Classical spins with compass and Dzyaloshinskii–Moriya terms on the square lattice, with J₁, K₁, D₁ and J₂

The infinite square lattice consists of the integer points (x, y), with metric R² = x² + y². Each site has a classical unit vector S in three dimensions, and each pair of class 1 has the energy J₁ S·S′ + K₁(n·S)(n·S′) + D₁ n·(S×S′) and each pair of class 2 has the energy J₂ S·S′. For the separation (x, y) from S to S′, n is the shortest integer vector along (x, y, 0).

class | R² | example | pairs per site
1 | 1 | (0,0) to (1,0) | 2
2 | 2 | (0,0) to (1,1) | 2

Bound the ground-state energy per site, E₀, for (J₁, K₁, D₁, J₂) = (2, 3, −1, 3), (4, 3, −2, −2), (−1, 2, 5, −2) and (6, 1, 5, 1).

Decimal bounds are rounded outwards (lower ones down, upper ones up). Gaps come from the printed bounds.

The Luttinger–Tisza method relaxes |S| = 1 on every site to ⟨|S|²⟩ = 1 on average. The energy is then a quadratic form in Fourier modes, so E₀ ≥ min λ(k), where λ is the lowest eigenvalue of Λ = ½ Σ M e^(ik·r), summed over the separations r, with M the matrix of a bond S·MS′. Here k·r = ux + vy. The nonzero upper entries are
Λ(x,x) = J₁(cos u + cos v) + K₁ cos u + 2J₂ cos u cos v
Λ(x,z) = −D₁ i sin v
Λ(y,y) = J₁(cos u + cos v) + K₁ cos v + 2J₂ cos u cos v
Λ(y,z) = D₁ i sin u
Λ(z,z) = J₁(cos u + cos v) + 2J₂ cos u cos v

Symmetric points of the zone, with some exact eigenvalues, are:
k₁ = (0°, 0°): 2J₁ + 2J₂, 2J₁ + K₁ + 2J₂ (×2)
k₂ = (180°, 0°): −K₁ − 2J₂, −2J₂, K₁ − 2J₂
k₃ = (180°, 180°): 2J₂ − 2J₁ − K₁ (×2), 2J₂ − 2J₁

For (2, 3, −1, 3), the largest singular value of M is 5 in class 1 and 3 in class 2, so term by term E₀ ≥ −2·5 − 2·3 = −16.
In floating point, λ = 10, −9, −1 at the symmetric points. The least found is −9, at k₂. A grid of N steps along each reciprocal period misses at most B(2π/N)²/8, where B sums bounds on Λ's second derivatives in those phases. With B = 22, the grids N = 8, 64, 8192 (refined only where needed, in interval arithmetic) each have the least λ = −9, and so prove E₀ ≥ −10.7, −9.027, −9.0001.
Collinear spins with periods (1,0), (0,2), pointing along [0,1,0] at (0,0); [0,−1,0] at (0,1), have energies per site, coupling by coupling, of (0, −3, 0, −6) and E = −9. So −9.0001 ≤ E₀ ≤ −9. Relative to the size of the upper bound, the gaps were 78% (terms) and 0.0011% (Luttinger–Tisza, all from the grid and rounding).

For (4, 3, −2, −2), the largest singular value of M is 7 in class 1 and 2 in class 2, so term by term E₀ ≥ −2·7 − 2·2 = −18.
Here λ = 4, 1, −15 at the symmetric points. The least found is −15, at k₃. With B = 22, the grids N = 8, 64, 8192 each have the least λ = −15, and so prove E₀ ≥ −16.7, −15.027, −15.0001.
Collinear spins with periods (1,1), (1,−1), pointing along [−1,0,0] at (0,0); [1,0,0] at (1,0), have energies (−8, −3, 0, −4) and E = −15. So −15.0001 ≤ E₀ ≤ −15. The gaps were 20% (terms) and 0.00067% (Luttinger–Tisza, all from the grid and rounding).

For (−1, 2, 5, −2), the largest singular value of M is √26 in class 1 and 2 in class 2, so term by term E₀ ≥ −2·√26 − 2·2 ≥ −14.20.
Here λ = −6, 2, −4 at the symmetric points. The least found is −7.7588, at k = (46.6°, 46.6°). With B = 20, the grids N = 8, 64, 8192 have the least λ = −7.7569, −7.7569, −7.7588, and so prove E₀ ≥ −9.3, −7.781, −7.7589.
Coplanar spins, optimized in the 15-site cell with periods (1,1), (−7,8) (directions not listed), have energies (−1.32947, 0.59204, −5.22052, −1.79340) and E ≤ −7.7513. So −7.7589 ≤ E₀ ≤ −7.7513. The gaps were 83% (terms) and 0.098% (Luttinger–Tisza).

For (6, 1, 5, 1), the largest singular value of M is √61 in class 1 and 1 in class 2, so term by term E₀ ≥ −2·√61 − 2·1 ≥ −17.63.
Here λ = 14, −3, −11 at the symmetric points. The least found is −12.9815, at k = (143°, 143°). With B = 26, the grids N = 8, 64, 8192 have the least λ = −12.8991, −12.9802, −12.98148, and so prove E₀ ≥ −15.0, −13.012, −12.9815.
Coplanar spins, optimized in the 5-site cell with periods (1,1), (−2,3) (directions not listed), have energies (−9.70187, −0.42181, −4.15356, 1.30849) and E ≤ −12.9687. So −12.9815 ≤ E₀ ≤ −12.9687. The gaps were 36% (terms) and 0.099% (Luttinger–Tisza).